From DQG towards DQG+T1+T2, one inequality at a time: triplet KN, (4e, 6o)

The bond length is set to 2.61 Å. H is the Coulomb Hamiltonian of 4 electrons in the 6 natural orbitals of a ³A₂ CASSCF/def2-SVP solution, with 11 inner orbitals (7 a₁, 2 b₁, 2 b₂) kept full. This finite model is defined by its integrals in double precision, and its lower bounds say nothing about the continuum.

Orbitals (C2v labels; main atomic weights; outer means beyond the valence shells):
1 (a₁): σ on N; N 2p 74%, N 2s 13%
2 (b₁), 3 (b₂): N 2pπ
4 (a₁): partly outer σ
5 (b₁), 6 (b₂): outer N pπ

The determinant Φ with occupations |211000⟩ and unpaired spins up lies at −653.3677 hartree. E is H's lowest triplet eigenvalue, in millihartree (mEh) from there, and −E will be called the correlation energy. Starting from the DQG lower bound, how much does each short violated inequality of type T1 or T2 buy?

Energy bounds are rounded outwards (lower ones down, upper ones up). The gaps and percentages that follow come from the printed numbers.

⟨H⟩ is linear in the one- and two-electron density matrices (the moments), so its minimum under conditions that every state obeys is a lower bound, here certified in interval arithmetic. The minimizing moments are called the optimum. With annihilators a, occupations n = a†a and their total N, ⟨B†B⟩ ≥ 0 for any linear combination B of monomials aa (D), a†a† (Q) or a†a (G). For aaa (T1) or a†aa (T2), the three-electron terms cancel in ⟨B†B + BB†⟩ ≥ 0. With S_z = S = 1, the sum rules are ⟨X(N↑ − 3)⟩ = ⟨X(N↓ − 1)⟩ = ⟨XS₊⟩ = 0 for X = 1 or a†a.

Full CI (28 ³A₂ functions) gives a state Ψ with the leading weights |211000⟩ 0.972, |011200⟩ 0.011, |101110⟩ 0.0057, |110101⟩ 0.0057, |111100⟩ 0.0034, |200011⟩ 0.0019 and occupations 1.962, 0.992, 0.992, 0.037, 0.008, 0.008. Ψ proves E ≤ −43.3315 and is numerically exact, so a lower bound's gap to that is its own slack. DQG gives E ≥ −44.086, a gap of 1.7% of the correlation energy, and DQG+T1+T2 gives E ≥ −43.3332 (0.0039%, in 0.9 s). Each step below finds a few monomials that expose a violation in the last optimum, imposes the condition on all their combinations (a small block of its matrix), and minimizes again. Progress is given as a share of the way from DQG to DQG+T1+T2. Moments are uncertified, and those of the DQG optimum include the occupations 1.960, 0.992, 0.992, 0.038, 0.009, 0.009.

Step 1. The optimum violates T1 on orbitals 1 [σ on N], 2 [N 2pπ], 4 [partly outer σ] and 5 [outer N pπ]. Take B₁ = a₂↑a₁↓a₁↑, B₂ = a₅↑a₁↓a₁↑ and B₃ = a₄↑a₂↑a₁↓ (braces are anticommutators).
rounded mean of | Ψ | DQG
{B₁†, B₁} = n₁↑n₁↓n₂↑ + (1−n₁↑)(1−n₁↓)(1−n₂↑) = 1 − n₁↑ − n₁↓ − n₂↑ + n₁↑n₁↓ + n₁↑n₂↑ + n₁↓n₂↑ | 0.97172 | 0.97110
{B₂†, B₂} = n₁↑n₁↓n₅↑ + (1−n₁↑)(1−n₁↓)(1−n₅↑) | 0.01304 | 0.01431
{B₃†, B₃} = n₁↓n₂↑n₄↑ + (1−n₁↓)(1−n₂↑)(1−n₄↑) | 0.00624 | 0.00558
{B₁†, B₂} = [n₁↑n₁↓ − (1−n₁↑)(1−n₁↓)]a†₂↑a₅↑ = −(1 − n₁↑ − n₁↓)a†₂↑a₅↑ | 0.00238 | 0.00262
{B₁†, B₃} = [n₁↓n₂↑ − (1−n₁↓)(1−n₂↑)]a†₁↑a₄↑ = −(1 − n₁↓ − n₂↑)a†₁↑a₄↑ | −0.02764 | −0.02724
{B₂†, B₃} = −[n₁↓ + (1−n₁↓)]a†₁↑a†₅↑a₄↑a₂↑ = −a†₁↑a†₅↑a₄↑a₂↑ | 0.00803 | 0.00856
For B = B₁ − 14B₂ + 24B₃, the last column gives ⟨B†B + BB†⟩ = 0.97110 + 196×0.01431 + 576×0.00558 − 28×0.00262 − 48×0.02724 − 672×0.00856 = −0.14326, against 0.33228 in Ψ. Then E ≥ −44.069, up by 0.017, and 2.3% of the way.

Step 2. The optimum violates T1 on orbitals 1 [σ on N], 3 [N 2pπ], 4 [partly outer σ] and 6 [outer N pπ]. Take B₁ = a₃↑a₁↓a₁↑, B₂ = a₆↑a₁↓a₁↑ and B₃ = a₄↑a₃↑a₁↓.
rounded mean of | Ψ | after step 1
{B₁†, B₁} = n₁↑n₁↓n₃↑ + (1−n₁↑)(1−n₁↓)(1−n₃↑) = 1 − n₁↑ − n₁↓ − n₃↑ + n₁↑n₁↓ + n₁↑n₃↑ + n₁↓n₃↑ | 0.97172 | 0.97098
{B₂†, B₂} = n₁↑n₁↓n₆↑ + (1−n₁↑)(1−n₁↓)(1−n₆↑) | 0.01304 | 0.01400
{B₃†, B₃} = n₁↓n₃↑n₄↑ + (1−n₁↓)(1−n₃↑)(1−n₄↑) | 0.00624 | 0.00544
{B₁†, B₂} = [n₁↑n₁↓ − (1−n₁↑)(1−n₁↓)]a†₃↑a₆↑ = −(1 − n₁↑ − n₁↓)a†₃↑a₆↑ | −0.00238 | −0.00264
{B₁†, B₃} = [n₁↓n₃↑ − (1−n₁↓)(1−n₃↑)]a†₁↑a₄↑ = −(1 − n₁↓ − n₃↑)a†₁↑a₄↑ | −0.02764 | −0.02738
{B₂†, B₃} = −[n₁↓ + (1−n₁↓)]a†₁↑a†₆↑a₄↑a₃↑ = −a†₁↑a†₆↑a₄↑a₃↑ | −0.00803 | −0.00843
For B = B₁ + 14B₂ + 23B₃, the last column gives ⟨B†B + BB†⟩ = 0.97098 + 196×0.01400 + 529×0.00544 − 28×0.00264 − 46×0.02738 − 644×0.00843 = −0.16958, against 0.31912 in Ψ. Then E ≥ −44.038, up by 0.031, and 6.4% of the way.

Step 3. The optimum violates T1 on orbitals 1 [σ on N], 2 [N 2pπ] and 5 [outer N pπ]. Take B₁ = a₂↑a₁↓a₁↑, B₂ = a₅↓a₅↑a₂↑ and B₃ = a₅↑a₂↓a₂↑.
rounded mean of | Ψ | after step 2
{B₁†, B₁} = n₁↑n₁↓n₂↑ + (1−n₁↑)(1−n₁↓)(1−n₂↑) = 1 − n₁↑ − n₁↓ − n₂↑ + n₁↑n₁↓ + n₁↑n₂↑ + n₁↓n₂↑ | 0.97172 | 0.97093
{B₂†, B₂} = n₂↑n₅↑n₅↓ + (1−n₂↑)(1−n₅↑)(1−n₅↓) | 0.00098 | 0.00087
{B₃†, B₃} = n₂↑n₂↓n₅↑ + (1−n₂↑)(1−n₂↓)(1−n₅↑) | 0.00049 | 0.00035
{B₁†, B₂} = [n₂↑ + (1−n₂↑)]a†₁↑a†₁↓a₅↓a₅↑ = a†₁↑a†₁↓a₅↓a₅↑ | −0.01111 | −0.01181
{B₁†, B₃} = [n₂↑ + (1−n₂↑)]a†₁↑a†₁↓a₅↑a₂↓ = a†₁↑a†₁↓a₅↑a₂↓ | −0.01380 | −0.01518
{B₂†, B₃} = −[n₂↑n₅↑ − (1−n₂↑)(1−n₅↑)]a†₅↓a₂↓ = (1 − n₂↑ − n₅↑)a†₅↓a₂↓ | −0.00035 | −0.00029
For B = B₁ + 18B₂ + 33B₃, the last column gives ⟨B†B + BB†⟩ = 0.97093 + 324×0.00087 + 1089×0.00035 − 36×0.01181 − 66×0.01518 − 1188×0.00029 = −0.13760, against 0.09629 in Ψ. Then E ≥ −44.033, up by 0.005, and 7.0% of the way.

Step 4. The optimum violates T1 on orbitals 1 [σ on N], 3 [N 2pπ] and 6 [outer N pπ]. Take B₁ = a₃↑a₁↓a₁↑, B₂ = a₆↓a₆↑a₃↑ and B₃ = a₆↑a₃↓a₃↑.
rounded mean of | Ψ | after step 3
{B₁†, B₁} = n₁↑n₁↓n₃↑ + (1−n₁↑)(1−n₁↓)(1−n₃↑) = 1 − n₁↑ − n₁↓ − n₃↑ + n₁↑n₁↓ + n₁↑n₃↑ + n₁↓n₃↑ | 0.97172 | 0.97110
{B₂†, B₂} = n₃↑n₆↑n₆↓ + (1−n₃↑)(1−n₆↑)(1−n₆↓) | 0.00098 | 0.00081
{B₃†, B₃} = n₃↑n₃↓n₆↑ + (1−n₃↑)(1−n₃↓)(1−n₆↑) | 0.00049 | 0.00029
{B₁†, B₂} = [n₃↑ + (1−n₃↑)]a†₁↑a†₁↓a₆↓a₆↑ = a†₁↑a†₁↓a₆↓a₆↑ | −0.01111 | −0.01147
{B₁†, B₃} = [n₃↑ + (1−n₃↑)]a†₁↑a†₁↓a₆↑a₃↓ = a†₁↑a†₁↓a₆↑a₃↓ | 0.01380 | 0.01480
{B₂†, B₃} = −[n₃↑n₆↑ − (1−n₃↑)(1−n₆↑)]a†₆↓a₃↓ = (1 − n₃↑ − n₆↑)a†₆↓a₃↓ | 0.00035 | 0.00030
For B = B₁ + 17B₂ − 32B₃, the last column gives ⟨B†B + BB†⟩ = 0.97110 + 289×0.00081 + 1024×0.00029 − 34×0.01147 − 64×0.01480 − 1088×0.00030 = −0.16143, against 0.11496 in Ψ. Then E ≥ −43.997, up by 0.036, and 12% of the way.

Step 5. The optimum violates T2 on orbitals 1 [σ on N], 2 [N 2pπ], 4 [partly outer σ] and 5 [outer N pπ]. Take B₁ = a†₁↓a₅↑a₄↑ and B₂ = a†₂↓a₅↑a₂↑.
rounded mean of | Ψ | after step 4
{B₁†, B₁} = (1−n₁↓)n₄↑n₅↑ + n₁↓(1−n₄↑)(1−n₅↑) = n₁↓ − n₁↓n₄↑ − n₁↓n₅↑ + n₄↑n₅↑ | 0.97172 | 0.97093
{B₂†, B₂} = n₂↑(1−n₂↓)n₅↑ + (1−n₂↑)n₂↓(1−n₅↑) | 0.00098 | 0.00076
{B₁†, B₂} = −[n₅↑ + (1−n₅↑)]a†₂↓a†₄↑a₂↑a₁↓ = −a†₂↓a†₄↑a₂↑a₁↓ | −0.02884 | −0.02877
In the last column the cross term's size exceeds the Cauchy–Schwarz limit √(0.97093×0.00076) = 0.02716. For B = B₁ + 28B₂, ⟨B†B + BB†⟩ = 0.97093 + 784×0.00076 − 56×0.02877 = −0.04435, against 0.12500 in Ψ. Then E ≥ −43.993, up by 0.004, and 12% of the way.

Step 6. The optimum violates T2 on orbitals 1 [σ on N], 2 [N 2pπ], 4 [partly outer σ] and 5 [outer N pπ]. Take B₁ = a†₁↓a₅↑a₄↑, B₂ = a†₂↓a₅↑a₂↑ and B₃ = a†₅↓a₅↑a₂↑.
rounded mean of | Ψ | after step 5
{B₁†, B₁} = (1−n₁↓)n₄↑n₅↑ + n₁↓(1−n₄↑)(1−n₅↑) = n₁↓ − n₁↓n₄↑ − n₁↓n₅↑ + n₄↑n₅↑ | 0.97172 | 0.97099
{B₂†, B₂} = n₂↑(1−n₂↓)n₅↑ + (1−n₂↑)n₂↓(1−n₅↑) | 0.00098 | 0.00086
{B₃†, B₃} = n₂↑n₅↑(1−n₅↓) + (1−n₂↑)(1−n₅↑)n₅↓ | 0.00049 | 0.00037
{B₁†, B₂} = −[n₅↑ + (1−n₅↑)]a†₂↓a†₄↑a₂↑a₁↓ = −a†₂↓a†₄↑a₂↑a₁↓ | −0.02884 | −0.02885
{B₁†, B₃} = [n₅↑ + (1−n₅↑)]a†₄↑a†₅↓a₂↑a₁↓ = a†₄↑a†₅↓a₂↑a₁↓ | 0.01696 | 0.01610
{B₂†, B₃} = −[n₂↑n₅↑ − (1−n₂↑)(1−n₅↑)]a†₅↓a₂↓ = (1 − n₂↑ − n₅↑)a†₅↓a₂↓ | −0.00035 | −0.00028
For B = B₁ + 19B₂ − 15B₃, the last column gives ⟨B†B + BB†⟩ = 0.97099 + 361×0.00086 + 225×0.00037 − 38×0.02885 − 30×0.01610 + 570×0.00028 = −0.05500, against 0.03053 in Ψ. Then E ≥ −43.976, up by 0.017, and 15% of the way.

Step 7. The optimum violates T2 on orbitals 1 [σ on N], 3 [N 2pπ], 4 [partly outer σ] and 6 [outer N pπ]. Take B₁ = a†₁↓a₆↑a₄↑, B₂ = a†₃↓a₆↑a₃↑ and B₃ = a†₆↓a₆↑a₃↑.
rounded mean of | Ψ | after step 6
{B₁†, B₁} = (1−n₁↓)n₄↑n₆↑ + n₁↓(1−n₄↑)(1−n₆↑) = n₁↓ − n₁↓n₄↑ − n₁↓n₆↑ + n₄↑n₆↑ | 0.97172 | 0.97097
{B₂†, B₂} = n₃↑(1−n₃↓)n₆↑ + (1−n₃↑)n₃↓(1−n₆↑) | 0.00098 | 0.00080
{B₃†, B₃} = n₃↑n₆↑(1−n₆↓) + (1−n₃↑)(1−n₆↑)n₆↓ | 0.00049 | 0.00035
{B₁†, B₂} = −[n₆↑ + (1−n₆↑)]a†₃↓a†₄↑a₃↑a₁↓ = −a†₃↓a†₄↑a₃↑a₁↓ | −0.02884 | −0.02843
{B₁†, B₃} = [n₆↑ + (1−n₆↑)]a†₄↑a†₆↓a₃↑a₁↓ = a†₄↑a†₆↓a₃↑a₁↓ | −0.01696 | −0.01640
{B₂†, B₃} = −[n₃↑n₆↑ − (1−n₃↑)(1−n₆↑)]a†₆↓a₃↓ = (1 − n₃↑ − n₆↑)a†₆↓a₃↓ | 0.00035 | 0.00029
For B = B₁ + 20B₂ + 15B₃, the last column gives ⟨B†B + BB†⟩ = 0.97097 + 400×0.00080 + 225×0.00035 − 40×0.02843 − 30×0.01640 + 600×0.00029 = −0.08548, against 0.02157 in Ψ. Then E ≥ −43.957, up by 0.019, and 17% of the way.

Step 8. The optimum violates T1 on orbitals 1 [σ on N], 2, 3 [N 2pπ] and 5, 6 [outer N pπ]. Take B₁ = a₅↑a₃↑a₁↑ and B₂ = a₆↑a₂↑a₁↑.
rounded mean of | Ψ | after step 7
{B₁†, B₁} = n₁↑n₃↑n₅↑ + (1−n₁↑)(1−n₃↑)(1−n₅↑) = 1 − n₁↑ − n₃↑ − n₅↑ + n₁↑n₃↑ + n₁↑n₅↑ + n₃↑n₅↑ | 0.00547 | 0.00570
{B₂†, B₂} = n₁↑n₂↑n₆↑ + (1−n₁↑)(1−n₂↑)(1−n₆↑) | 0.00547 | 0.00570
{B₁†, B₂} = [n₁↑ + (1−n₁↑)]a†₃↑a†₅↑a₆↑a₂↑ = a†₃↑a†₅↑a₆↑a₂↑ | 0.00547 | 0.00583
In the last column the cross term's size exceeds the Cauchy–Schwarz limit √(0.00570×0.00570) = 0.00570. For B = B₁ − B₂, ⟨B†B + BB†⟩ = 0.00570 + 0.00570 − 2×0.00583 = −0.00026, against 0.00000 in Ψ. Then E ≥ −43.955, up by 0.002, and 17% of the way.

Some later steps, taken in the same way:
step | type | the block's lowest eigenvalue | E ≥ | of the way | gap over −E
10 | T1 | −0.00012 | −43.937 | 20% | 1.4%
15 | T1 | −0.000054 | −43.910 | 23% | 1.3%
20 | T1 | −0.000011 | −43.905 | 24% | 1.3%
23 | T1 | −0.000005 | −43.903 | 24% | 1.3%

At step 10, withdrawing the block of step 1, 2, 3, 4, 5, 6, 7 or 8 would cost under 0.001, 0.001, 0.024, 0.048, under 0.001, 0.015, 0.013 or under 0.001 mEh. After step 23 the search finds nothing more to add. After step 23, the whole matrices still have an eigenvalue of −0.00011 in T1 and −0.00045 in T2.